Ground-space overlaps and the gap of a qubit chain with a matrix-product ground state

On an infinite chain with the states |0⟩, |1⟩, Ω has amplitudes ⋯A(s₁)A(s₂)⋯, where
A(0) = [[1,−1], [1,1]]
A(1) = [[1,−2], [−1,−1]]
In H = Σhᵢ, each h projects 3 adjacent sites on the kernel of their density matrix in Ω. Bound the bulk gap Δ.

All bounds are rounded outwards (lower ones down, upper ones up). Percentages come from the printed bounds.

The entries of A(s₁)A(s₂)A(s₃) give the 3-site states that occur in Ω:
(1,1): −2|000⟩ + 2|001⟩ + |010⟩ + 3|011⟩ − 4|100⟩ + 2|101⟩ + 3|110⟩ + 3|111⟩
(1,2): −2|000⟩ + 2|001⟩ − 3|010⟩ − 3|011⟩ − 2|100⟩ + 5|101⟩ − 3|110⟩ − 6|111⟩
(2,1): 2|000⟩ + 2|001⟩ − 3|010⟩ + 3|011⟩ − 2|100⟩ − 2|101⟩ + 3|110⟩ − 3|111⟩
(2,2): −2|000⟩ − 4|001⟩ − 3|010⟩ + 3|011⟩ + 2|100⟩ + 4|101⟩ + 3|110⟩ − 3|111⟩
They span 4 of 8 dimensions. Products of length 2 span all 2×2 matrices and 3 sites have exactly 4 zero-energy states. So on any longer stretch those differ only by their end indices, and Ω is the infinite chain's only one.

Lower bounds. Let εₘ be the least nonzero level of m consecutive terms with open ends. Terms more than 2 apart commute, so their products are ≥ 0, and ‖h‖ ≤ 1. Squaring the block and adding its translates, as Knabe did, then gives Δ ≥ (mεₘ − 2²)/(m − 2). Gosset and Mozgunov's weights j(m + 1 − j) on the terms give (225/196)(ε₈ − 8/15) at m = 8. A semidefinite program also finds a γ for which H² − γH splits into positive m-term pieces and positive distant products, so Δ ≥ γ.
m | largest matrix | εₘ ≥ | Knabe | Gosset–Mozgunov | unknowns in the program | γ | seconds
3 | 32 | 0.7841 | none | none | 78 | 0.57186 | 0.03
4 | 64 | 0.7432 | none | none | 406 | 0.57196 | 0.1
5 | 128 | 0.6957 | none | none | 1830 | 0.572097 | 2
6 | 256 | 0.6729 | 0.00935 | none | – | not run | 0.03
7 | 512 | 0.6515 | 0.1121 | 0.00697 | – | not run | 0.2
8 | 1024 | 0.6383 | 0.1844 | 0.120 | – | not run | 1

The transfer map E(X) = ΣA(s)XA(s)ᵀ is [[2,−3,−3,5], [0,0,1,1], [0,1,0,1], [2,2,2,2]] on X₁₁,X₁₂,X₂₁,X₂₂. From (x + 1)(x³ − 5x² − 6x + 26) = 0 its top eigenvalue is λ = 5.191, with left eigenvector L = [[1,0.04557], [0.04557,1.595]] and right R = [[1,0.2134], [0.2134,0.8942]]. The next in modulus is −2.336, so the correlation length is 1.25.

Inner products of n-site ground states are entries of Eⁿ:
E²: [[14,1,1,14], [2,3,2,3], [2,2,3,3], [8,0,0,18]]
E³: [[56,−13,−13,100], [10,2,3,21], [10,3,2,21], [52,12,12,76]]
E⁴: [[312,19,19,454], [62,15,14,97], [62,14,15,97], [256,8,8,436]]
E⁵: [[1532,−9,−9,2506], [318,22,23,533], [318,23,22,533], [1384,112,112,2168]]
They fix δ = ‖G_XY G_YZ − G_XYZ‖, where G projects on the zero-energy states of adjacent stretches X, Y, Z. Following Fannes, Nachtergaele and Werner, cover the chain by blocks XY of m terms, s = |X| = |Z| sites apart. Each is at least εₘ(1 − G), and those projectors add up to an operator with gap at least 1 − 2δ. Averaging over the s placements gives Δ ≥ (s/m)εₘ(1 − 2δ):
3+2+3 sites: δ ≤ 0.215, Δ ≥ (3/3)·0.7841·0.57 ≥ 0.446
3+3+3 sites: δ ≤ 0.193, Δ ≥ (3/4)·0.7432·0.614 ≥ 0.342
4+3+4 sites: δ ≤ 0.193, Δ ≥ (4/5)·0.6957·0.614 ≥ 0.341
4+4+4 sites: δ ≤ 0.0457, Δ ≥ (4/6)·0.6729·0.9086 ≥ 0.407
5+4+5 sites: δ ≤ 0.0457, Δ ≥ (5/7)·0.6515·0.9086 ≥ 0.422
5+5+5 sites: δ ≤ 0.0363, Δ ≥ (5/8)·0.6383·0.9274 ≥ 0.369
Nachtergaele's martingale method instead sorts an excitation by the leftmost site Z at which it leaves the ground space. If YZ has n sites and m terms, X is infinite and δ√n < 1, then Δ ≥ εₘ(1 − δ√n)²/m:
∞+4+1 sites: δ ≤ 0.0414, δ√5 ≤ 0.093, Δ ≥ 0.7841·0.907²/3 ≥ 0.215
∞+5+1 sites: δ ≤ 0.0368, δ√6 ≤ 0.091, Δ ≥ 0.7432·0.909²/4 ≥ 0.153
∞+6+1 sites: δ ≤ 0.00855, δ√7 ≤ 0.023, Δ ≥ 0.6957·0.977²/5 ≥ 0.132
∞+7+1 sites: δ ≤ 0.00705, δ√8 ≤ 0.02, Δ ≥ 0.6729·0.98²/6 ≥ 0.107
∞+8+1 sites: δ ≤ 0.00178, δ√9 ≤ 0.006, Δ ≥ 0.6515·0.994²/7 ≥ 0.0919
∞+9+1 sites: δ ≤ 0.00136, δ√10 ≤ 0.005, Δ ≥ 0.6383·0.995²/8 ≥ 0.0789

One site has density matrix [[0.408,−0.126], [−0.126,0.592]]. A single mode Σₓe^(ikx)(Oₓ − ⟨O⟩)Ω is orthogonal to Ω, so Δ is at most its energy f/S, where f and S are the Fourier sums over all x of ⟨O₀†HOₓ⟩ and of the connected Cₓ = ⟨O₀†Oₓ⟩. Cₓ and S come from unrounded values. Leaving out each O that repeats a bound:
O | ⟨O⟩ | C₀, C₁, C₂ | f | k | S | Δ ≤
|0⟩⟨0| | 0.408 | 0.242, −0.0165, 0.00976 | 0.4453 − 0.01945 cos k − 0.005724 cos 2k | π | 0.3076 | 1.50
|0⟩⟨1| | −0.126 | 0.576, 0.0127, 0.0391 | 1.165 + 0.07129 cos k − 0.008240 cos 2k | π | 0.6492 | 1.68
|1⟩⟨0| | −0.126 | 0.392, 0.0127, 0.0391 | 0.706 + 0.0467 cos k − 0.00643 cos 2k | π | 0.465 | 1.41
Optimizing a plane wave of one tensor that replaces the A's on 1, 2, 3, 4, 5, 6 sites (4, 8, 16, 32, 64, 128 parameters, 0.1 s) gives Δ ≤ 0.572139, 0.572139, 0.572132, 0.572132, 0.572132, 0.572132 at k = π.

So 0.572097 ≤ Δ ≤ 0.572132, a width of 0.0061% of the upper bound. Overlapping blocks reach 78% of the upper bound, and the martingale method 38%.